Weighted clusters for the SU(3) Heisenberg model on a bond-depleted simple cubic lattice, J = (1, 0.6, 1, 1)

SU(3) spins, each with three colours, sit on an infinite simple cubic lattice with 1/3 of its bonds removed. Its 3D cell has six sites (A1 to A4, B1, B2), and A4(0,−1,0) is A4 shifted by (0,−1,0) cells. Each cell's twelve bonds form four symmetry classes:
class 1, J₁ = 1: A1–A2, A3–A4(0,−1,0) (making dimers)
class 2, J₂ = 0.6: A1–B2(0,0,−1), A2–B1(0,1,0), A3–B2, A4–B1 (making three-site paths)
class 3, J₃ = 1: A1–A2(1,0,0), A3–A4(1,−1,0) (making dimers)
class 4, J₄ = 1: A1–B1, A2–B2(0,1,−1), A3–B1, A4–B2 (making three-site paths)
H = Σ J Pᵢⱼ counts each bond once. Pᵢⱼ swaps two sites' colours. Bound the ground-state energy per site, e.

Bounds are rounded outwards (lower ones down, upper ones up). Gaps and percentages come from the printed numbers.

Let p₁, p₂, p₃, p₄ be the means of ⟨P⟩ over each class. Then e = (1/3)p₁ + 0.4 p₂ + (1/3)p₃ + (2/3)p₄. The contents of Young diagrams with at most three rows show p₁ + p₃ + p₄ ≥ −2 on a three-arm star (A1, A2, B1, A2(1,0,0)), 2p₂ + 2p₄ ≥ −2 on a four-arm star (B1, A1, A3, A4, A2(0,−1,0)) and p₁ + p₂ + p₃ + p₄ ≥ −2 on a four-arm star (A1, A2, B1, A2(1,0,0), B2(0,0,−1)). Multiplying by 4/15, 1/6 and 1/15 and summing gives e ≥ −1.0000.

Any state bounds e from above. These repeat a unit along the given cell vectors, perhaps with commuting or disjoint gates on top, so that interval arithmetic can evaluate them on the infinite lattice.
optimized unit | repeated by | e ≤
six unentangled spins | (1,0,0) (0,1,0) (0,0,1) | 10⁻⁶
two 9-site and one 6-site cluster | (1,1,0) (1,−1,1) (1,−1,−1) | −0.4529
two 9-site clusters joined by six 3-site gates | (2,1,0) (1,0,1) (1,−1,0) | −0.5408

For Anderson's cluster bound, spread one cell's total couplings, 2 for p₁, 2.4 for p₂, 2 for p₃ and 4 for p₄, over the matching terms in a cluster, to make an operator W. Averaged over its symmetry copies, ⟨W⟩ = 6e in the ground state, so e ≥ λ/6 for its lowest eigenvalue λ. The weights can be tuned, and other terms added with weights that cancel over equivalent places, since neither changes that average. These are four of 28 clusters tried with tuned weights, each the best trade-off of bound and simplicity in its size range, except III, picked as a weaker contrast:
I, A1 with its four neighbours and two further sites: A1, A2, A2(1,0,0), B1, B2(0,0,−1), A2(0,−1,0), B2(0,1,−1)
II, a class-4 bond with its six neighbours and one further site: A1, B1, A2(0,−1,0), B2(0,0,−1), A2, A2(1,0,0), A4, A3, B2
III, B1 with its four neighbours and four further sites: B1, A1, A3, A4, A2(0,−1,0), A1(0,−1,0), A3(0,1,0), A2(1,0,0), A4(1,−1,0)
IV, B1 with its four neighbours and six further sites: B1, A1, A3, A4, A2(0,−1,0), B2, B2(0,0,−1), A2, A4(0,−1,0), A2(1,0,0), A4(1,−1,0)

The table has certified lower bounds on e, with the number of free weights in brackets. The gap is from a row's best bound to the best trial state's energy, relative to 1.1186, that state's depth below the infinite-temperature energy 26/45.
cluster | sites | bonds by class | equal weights | tuned weights | added pair terms | added three-site terms | gap | seconds
I | 7 | 1+2+1+3 | −1.0412 | −0.9272 (3) | −0.9180 (4) | −0.9151 (8) | 33% | 0.3
II | 9 | 1+4+1+4 | −1.1330 | −0.8541 (6) | −0.8446 (11) | −0.8309 (29) | 26% | 2
III | 9 | 2+2+2+2 | −1.0901 | none free | none free | none free | 49% | 0.1
IV | 11 | 2+4+2+4 | −1.0148 | −0.8212 (2) | −0.8212 (3) | not run | 25% | 6
On IV, tuned weights close 41% of the gap from −1.0148 and added pair terms none. The 7 sites of I beat the 9 of III by 0.175.

Number the sites of IV from 1 to 11. Each row's terms share its weight evenly.
for | terms | equal weight | mean in a ground state of that W | tuned weight
p₁ | 2–8, 3–9 | 2 | −0.909 | 2
p₂ | 1–4, 1–5 | 1.2 | −0.508 | 0.6
p₂ | 2–7, 3–6 | 1.2 | 0.179 | 1.8
p₃ | 2–10, 3–11 | 2 | −0.909 | 2
p₄ | 1–2, 1–3 | 2 | −0.088 | 3.8
p₄ | 4–6, 5–7 | 2 | −0.941 | 0.2
Equal weights let p₄ be −0.941 on 4–6 but −0.088 on the equivalent 1–2. Tuning gives these two terms the weights 0.10 and 1.9, and both means become −0.502 in a mixture of the tuned W's lowest states. For the Young diagrams [4,4,3], [5,3,3], [5,4,2], [6,3,2], [7,2,2], W's lowest levels are −4.9280, −4.9235, −4.9054, −4.8082, −4.6400, and no other sector goes below the least of them. With these rounded weights, interval Cholesky factorization proves W ≥ −4.9280, so e ≥ −0.8214. The table's −0.8212 comes from a separate certificate, with the weights tuned to seven decimals.

The best lower bound is the table's entry for IV with tuned weights, whose certificate isn't printed. So −0.8212 ≤ e ≤ −0.5408, which is 0.5408 to 0.8212 below the unentangled state's 0.
uncertified mean | optimum of cluster IV | best trial state | difference × coefficient in e
p₁ | −0.5740 | −0.2962 | 0.0926
p₂ | −0.2594 | 0.2002 | 0.1838
p₃ | −0.5740 | −0.2952 | 0.0929
p₄ | −0.5021 | −0.6357 | −0.0891
The last column adds up to 0.2802, which differs from cluster IV's gap of 0.2804 owing to rounding.

Retuning cluster II, without added terms, at other values of J₄ gives these bounds, beside its uncertified means:
J₄ | e ≥ | p₁ | p₂ | p₃ | p₄
0.25 | −0.6973 | −0.52 | −0.91 | −0.52 | 0.09
0.5 | −0.7068 | −0.55 | −0.68 | −0.55 | −0.20
0.75 | −0.7655 | −0.59 | −0.33 | −0.59 | −0.48
1.25 | −0.9565 | −0.57 | −0.10 | −0.57 | −0.64
1.5 | −1.0673 | −0.54 | −0.05 | −0.54 | −0.69
2 | −1.3100 | −0.45 | 0.04 | −0.45 | −0.77
Used as a trial state at another J₄, the original ground state has energy e + ((2/3)p₄)(J₄ − 1), which can't be below that row's bound. Since e ≤ −0.5408, J₄ = 0.25 gives p₄ ≤ (−0.6973 + 0.5408)/(−0.5) ≤ 0.313.